Bottom of the lowest band, from local energies, in a rectangular lattice with plane group p2mm

A particle in the infinite continuum has H = −∇² + V, where

V = −0.2 C₁ + 0.2 C₂ + 0.1 C₃
C₁ = cos y
C₂ = cos x cos y
C₃ = cos 2y

The coordinates are the phases bᵢ·r of the cell's reciprocal basis, so ∇² = ∂x² + 0.75∂y², with energies in units of ħ²b₁²/2m. Reciprocal vectors G = (h, j) have integer entries, and |G|² = h² + 0.75j². Bound the least energy E₀, which is measured from V's mean.

Bounds are rounded outwards (lower ones down, upper ones up). Percentages come from the printed numbers.

Term by term V ≥ −(0.2×1 + 0.2×1 + 0.1×1) = −0.5, and subdividing the cell proves V ≥ v = −0.301. To improve on E₀ ≥ −0.301, write H = (∇ + ∇S)†·(∇ + ∇S) + ε, with S real and periodic. Here ε = V + ∇²S − |∇S|² is the local energy of exp(−S). The first term is nonnegative and annihilates exp(−S), so min ε ≤ E₀ ≤ max ε (Barta).

Build S from C₁, C₂ and C₃. Each symmetrized wave C below has −∇²C = tC, so its coefficient in ∇Cᵢ·∇Cⱼ is that in CᵢCⱼ times (tᵢ + tⱼ − t)/2.

wave | t | size at most
C₁ | 0.75 | 1
C₂ | 1.75 | 1
C₃ | 3 | 1
C₄ = cos x | 1 | 1
C₅ = cos 2x | 4 | 1
C₆ = cos x cos 2y | 4 | 1
C₇ = cos 3y | 6.75 | 1
C₈ = cos 2x cos 2y | 7 | 1
C₉ = cos x cos 3y | 7.75 | 1
C₁₀ = cos 4y | 12 | 1

C₁² = 1/2 + (1/2) C₃, so |∇C₁|² = 3/8 − (3/8) C₃
C₁C₂ = (1/2) C₄ + (1/2) C₆, so ∇C₁·∇C₂ = (3/8) C₄ − (3/8) C₆
C₁C₃ = (1/2) C₁ + (1/2) C₇, so ∇C₁·∇C₃ = (3/4) C₁ − (3/4) C₇
C₂² = 1/4 + (1/4) C₃ + (1/4) C₅ + (1/4) C₈, so |∇C₂|² = 7/16 + (1/16) C₃ − (1/16) C₅ − (7/16) C₈
C₂C₃ = (1/2) C₂ + (1/2) C₉, so ∇C₂·∇C₃ = (3/4) C₂ − (3/4) C₉
C₃² = 1/2 + (1/2) C₁₀, so |∇C₃|² = 3/2 − (3/2) C₁₀

For S = s₁C₁ + s₂C₂ + s₃C₃, ε has mean −0.375 s₁² − 0.4375 s₂² − 1.5 s₃², and its terms include C₁ times −0.2 − 0.75 s₁ − 1.5 s₁s₃, C₂ times 0.2 − 1.75 s₂ − 1.5 s₂s₃ and C₃ times 0.1 − 3 s₃ + 0.375 s₁² − 0.0625 s₂².

The coefficients −4/15, 4/35 and 1/30 would make ∇²S cancel V. Tuned for a term-by-term estimate, S = −0.24 C₁ + 0.11 C₂ + 0.04 C₃ gives
ε = −0.02929375 − 0.0056 C₁ + 0.0009 C₂ + 0.00084375 C₃ + 0.0198 C₄ + 0.00075625 C₅ − 0.0198 C₆ − 0.0144 C₇ + 0.00529375 C₈ + 0.0066 C₉ + 0.0024 C₁₀.
The waves add up to at most 0.07640 in size, so E₀ ≥ −0.1057.

Tuned for the true minimum, S = −0.21 C₁ + 0.11 C₂ + 0.037 C₃ gives
ε = −0.02388475 − 0.030845 C₁ + 0.001395 C₂ + 0.00478125 C₃ + 0.017325 C₄ + 0.00075625 C₅ − 0.017325 C₆ − 0.011655 C₇ + 0.00529375 C₈ + 0.006105 C₉ + 0.0020535 C₁₀.
At (π, π/2), ε ≈ −0.0658, and subdivision proves −0.0680 ≤ ε ≤ 0.040 everywhere.

Since min ε is concave in S, it can be maximized numerically, and then proved by subdivision. The listed waves join S in order of their terms' sizes in the last ε above. The shortfall is measured from the upper end of −0.03102995 ≤ E₀ ≤ −0.03102994, which Ritz's method and a Schur complement give in 491 fully symmetric functions (the ground state is positive, so it has that symmetry).

waves in S | rounded coefficients of C₁, C₂, C₃ | E₀ ≥ | relative shortfall | time
C₁, C₂ and C₃ | −0.21, 0.11, 0.037 | −0.0670 | 116% | 21 ms
+ C₄, C₆ | −0.23, 0.10, 0.034 | −0.0472 | 52% | 31 ms
+ C₇, C₈, C₉ | −0.24, 0.11, 0.039 | −0.0361 | 16% | 49 ms
+ C₅, C₁₀ | −0.24, 0.11, 0.040 | −0.0335 | 8.0% | 63 ms
+ 10 more from the previous row's ε | −0.25, 0.11, 0.040 | −0.031121 | 0.29% | 0.2 s
+ 20 more from the previous row's ε | −0.25, 0.11, 0.040 | −0.03103068 | 0.0024% | 0.5 s

Add one wave to C₁, C₂ and C₃ and optimize again, for six of the seven others. C₄ with a rounded coefficient of 0.029 gives E₀ ≥ −0.0484 (removing 52% of the shortfall), C₆ with −0.0080 gives −0.0608 (17%), C₇ with −0.0029 gives −0.0543 (35%), C₈ with 0.0023 gives −0.0628 (12%), C₉ with 0.0025 gives −0.0576 (26%) and C₁₀ with −0.00059 gives −0.0627 (12%).

Second-order perturbation theory gives −0.2²×(1/2)/0.75 − 0.2²×(1/4)/1.75 − 0.1²×(1/2)/3 ≈ −0.03405, which is provably too low, by about 9.7% of |E₀|.